Quantum Max Cut on a heptagonal trapezohedron, with weights

On 16 qubits, hᵢⱼ = (1 − SWAPᵢⱼ)/2 projects on a singlet. Bound the top eigenvalue λ of Σ w hᵢⱼ over the 28 edges:
w = 3 on 1–2, 1–14, 2–3, 3–4, 4–5, 5–6, 6–7, 7–8, 8–9, 9–10, 10–11, 11–12, 12–13, 13–14
w = 1 on 1–15, 2–16, 3–15, 4–16, 5–15, 6–16, 7–15, 8–16, 9–15, 10–16, 11–15, 12–16, 13–15, 14–16

Bounds are rounded outwards (lower ones down, upper ones up). Percentages come from the printed bounds, and the share of λ that the matching achieves is rounded down.

Any state's score bounds λ from below. A maximum cut, {1,3,5,7,9,11,13,16} | {2,4,6,8,10,12,14,15}, takes every edge, and scores 56/2 as a product state. Singlets on the matching 1–14, 2–3, 4–5, 6–7, 8–9, 10–11, 12–13 leave 1/4 on the other edges, and score 21 + 35/4 = 29.75.

From above, a star of d edges has Σh ≤ (d+1)/2, so the positive parts of 2⟨h⟩ − 1 form a fractional matching. Its dual, yᵢ + yⱼ ≥ w with y = 2 on {2,4,6,8,10,12,14} and 1 on {1,3,5,7,9,11,13} (0 elsewhere), gives λ ≤ (56 + 21)/2 = 38.5.

Squares of Hermitian operators are nonnegative, and expand by h² = h and {hᵢⱼ, hᵢₖ} = (hᵢⱼ + hᵢₖ − hⱼₖ)/2. Images are under the 28 symmetries generated by (2 14)(3 13)(4 12)(5 11)(6 10)(7 9) and (1 2 3 4 5 6 7 8 9 10 11 12 13 14)(15 16).
  (9 − 5(h₁,₂ + h₁,₁₄) − 3h₁,₁₅)² = 81 − 45(h₁,₂ + h₁,₁₄) − 30h₁,₁₅ − 12.5h₂,₁₄ − 7.5(h₂,₁₅ + h₁₄,₁₅), weight 1, 14 images
The weighted sum is ≥ 0, with constant 14×81 = 1134. Dropping non-edges, each coefficient of −h should reach 30w:
  14 edges like 1–2: 2×45 = 90
  14 edges like 1–15: 30
So λ ≤ 1134/30 = 37.8.

Diagonalization certifies 36.0027 ≤ λ ≤ 36.0028. Measured from the lower end, the stars are 6.9% off and these squares 5.0%. At level k of a hierarchy, a semidefinite program finds the best sum of squares of degree-k polynomials in Paulis or swaps:
  Pauli level 1 (10 moments): λ ≤ 56.0001, 56% off
  swap level 1 (250 moments, 0.1 s): λ ≤ 36.5018, 1.4% off
  Pauli level 2 (250 moments, 0.3 s): λ ≤ 36.1833, 0.50% off

Uncertified ⟨h⟩ at swap level 1 (in brackets, the top eigenstate), for one edge of each symmetry class: 0.69 (0.68) on 1–2, 0.53 (0.52) on 1–15.

Total spin 8 scores 0. For each lower total spin S, the top eigenvalue, and its bound from swap level 1 with ⟨hS²⟩ = S(S+1)⟨h⟩ imposed:
  S = 7, irrep [15,1], dimension 16 − 1 = 15: 7; bound 7.323
  S = 6, irrep [14,2], dimension 120 − 16 = 104: 13.572; bound 14.586
  S = 5, irrep [13,3], dimension 560 − 120 = 440: 19.637; bound 21.154
  S = 4, irrep [12,4], dimension 1820 − 560 = 1260: 25.023; bound 26.670
  S = 3, irrep [11,5], dimension 4368 − 1820 = 2548: 29.493; bound 30.810
  S = 2, irrep [10,6], dimension 8008 − 4368 = 3640: 32.825; bound 33.818
  S = 1, irrep [9,7], dimension 11440 − 8008 = 3432: 34.939; bound 35.711
  S = 0, irrep [8,8], dimension 12870 − 11440 = 1430: 36.003; bound 36.486
Only S = 0 has a bound reaching λ.

By the printed squares alone, the matching achieves 29.75/37.8 ≥ 78.7% of λ.